Three bosons in a harmonic trap with a barrier, in one dimension

Three bosons (ħ = m = 1) move in the continuum on the whole line, in the potential v(x) = 0.5x² + 3 exp(−x²). They have the Gaussian repulsion w(r) = 4 exp(−r²). E is the lowest level, and E′ the second level.

Bounds, including those on orbital energies and Onsager's cost, are rounded outwards (lower ones down, upper ones up). Tabulated gaps come from the printed numbers.

Cutting the line at ±6 with Neumann conditions can only lower E, and v ≥ 18.000 outside. With one, two or three particles out there, their repulsion dropped and the rest bounded as below, the energy is at least 4.544 + 18.000 = 22.544, 2.133 + 2 × 18.000 = 38.133 or 3 × 18.000 = 54.000. So a lower bound for |x| < 6 holds on the whole line, up to 22.544.

Inside the cuts, orbitals 1 to 5 have energies of at least 2.133, 2.321, 3.495, 4.172, 5.143. Dropping w gives E ≥ 3 × 2.133 = 6.399.

Onsager: w is positive definite, so the three particles with countercharges 0.9, 0.8 and 0.9 at −1.75, 0 and 1.75 have energy ≥ 0, self-terms included. In place of their repulsion, v gains 0.9w(|x + 1.75|) + 0.8w(|x|) + 0.9w(|x − 1.75|), at a cost of ½(3 + 0.9² + 0.8² + 0.9²)w(0) + 1.44w(1.75) + 0.81w(3.5) ≤ 10.790. The new levels inside the cuts give E ≥ 3 × 5.435 − 10.790 = 5.515, worse than dropping w.

A preliminary trial state gives E ≤ 8.73. Bazley's inequality w ≥ P[P(w + c)⁻¹P]⁻¹P − c holds for any projection P and shift c > 0. If P keeps the orbital products with energy under the cutoff 8.73 + 3c, all others stay at or above 8.73, and a finite matrix gives the bound. Projected singly, the pairs in the orbitals (1,1,1), even or odd under exchange, would trade means for harmonic means:
pair | number | ⟨w⟩ | 1/⟨1/(w + 0.5)⟩ − 0.5
(1,1) even | 3 | 1.394 | 0.441
First order is about 6.399 + 3 × 1.394 ≈ 10.581. The cutoff 10.23 keeps 17 states and gives 8.665. The best trial state's main configurations in the first eight orbitals have these uncertified weights.
orbitals | energy | in that matrix's lowest state | in the best trial state
(1,1,1) | 3 × 2.133 = 6.399 | 0.5954 | 0.5454
(1,2,2) | 2.133 + 2 × 2.321 = 6.775 | 0.2100 | 0.2061
(1,1,3) | 2 × 2.133 + 3.495 = 7.761 | 0.0647 | 0.0566
(2,3,4) | 2.321 + 3.495 + 4.172 = 9.988 | 0.0310 | 0.0383
(2,2,5) | 2 × 2.321 + 5.143 = 9.785 | 0.0314 | 0.0380
(1,1,5) | 2 × 2.133 + 5.143 = 9.409 | 0.0284 | 0.0341
(1,3,3) | 2.133 + 2 × 3.495 = 9.123 | 0.0221 | 0.0265
all others | – | 0.0170 | 0.0550

Rayleigh–Ritz with walls at ±6 gives upper bounds, and gaps are relative to w's effect, 2.32.
c | cutoff | Neumann states | lower | upper | gap | time
0.5 | 10.23 | 17 | 8.66 | 8.87 | 9.1% | 50 ms
1.5 | 13.23 | 48 | 8.7182 | 8.7240 | 0.25% | 70 ms
3 | 17.73 | 137 | 8.7210 | 8.7232 | 0.095% | 80 ms
5 | 23.73 | 346 | 8.72224 | 8.72260 | 0.016% | 0.15 s
10 | 38.73 | 1497 | 8.7224705 | 8.7224750 | 0.00019% | 3.4 s
At the fixed cutoff 23.73, c = 0.25 gives 8.72016, c = 2.5 gives 8.72198, c = 5 gives 8.72224 and c = 5.5 gives only the omitted states' 23.73 − 3 × 5.5 = 7.23. Altogether 8.7224705 ≤ E ≤ 8.7224750. Even without w, the enclosures of the orbital energies would leave a gap of 2.8×10⁻⁶.

The same method encloses the other states.
state | bound without w (inside the cuts) | main orbitals and weight | lower | upper | minus E
second level | 6.587 | (2,2,2), 55% | 9.2892631 | 9.2892686 | [0.5667881, 0.5667981]
third level | 6.775 | (2,2,3), 45% | 10.358739 | 10.358789 | [1.6362640, 1.6363185]

Other repulsions give:
w | E | E′ − E
0.4 exp(−r²) | [6.74685, 6.74687] | [0.33829, 0.33832]
exp(−r²) | [7.16814, 7.16815] | [0.38731, 0.38733]
2 exp(−r²) | [7.77699, 7.77700] | [0.44384, 0.44387]
6 exp(−r²) | [9.35891, 9.35971] | [0.63741, 0.63901]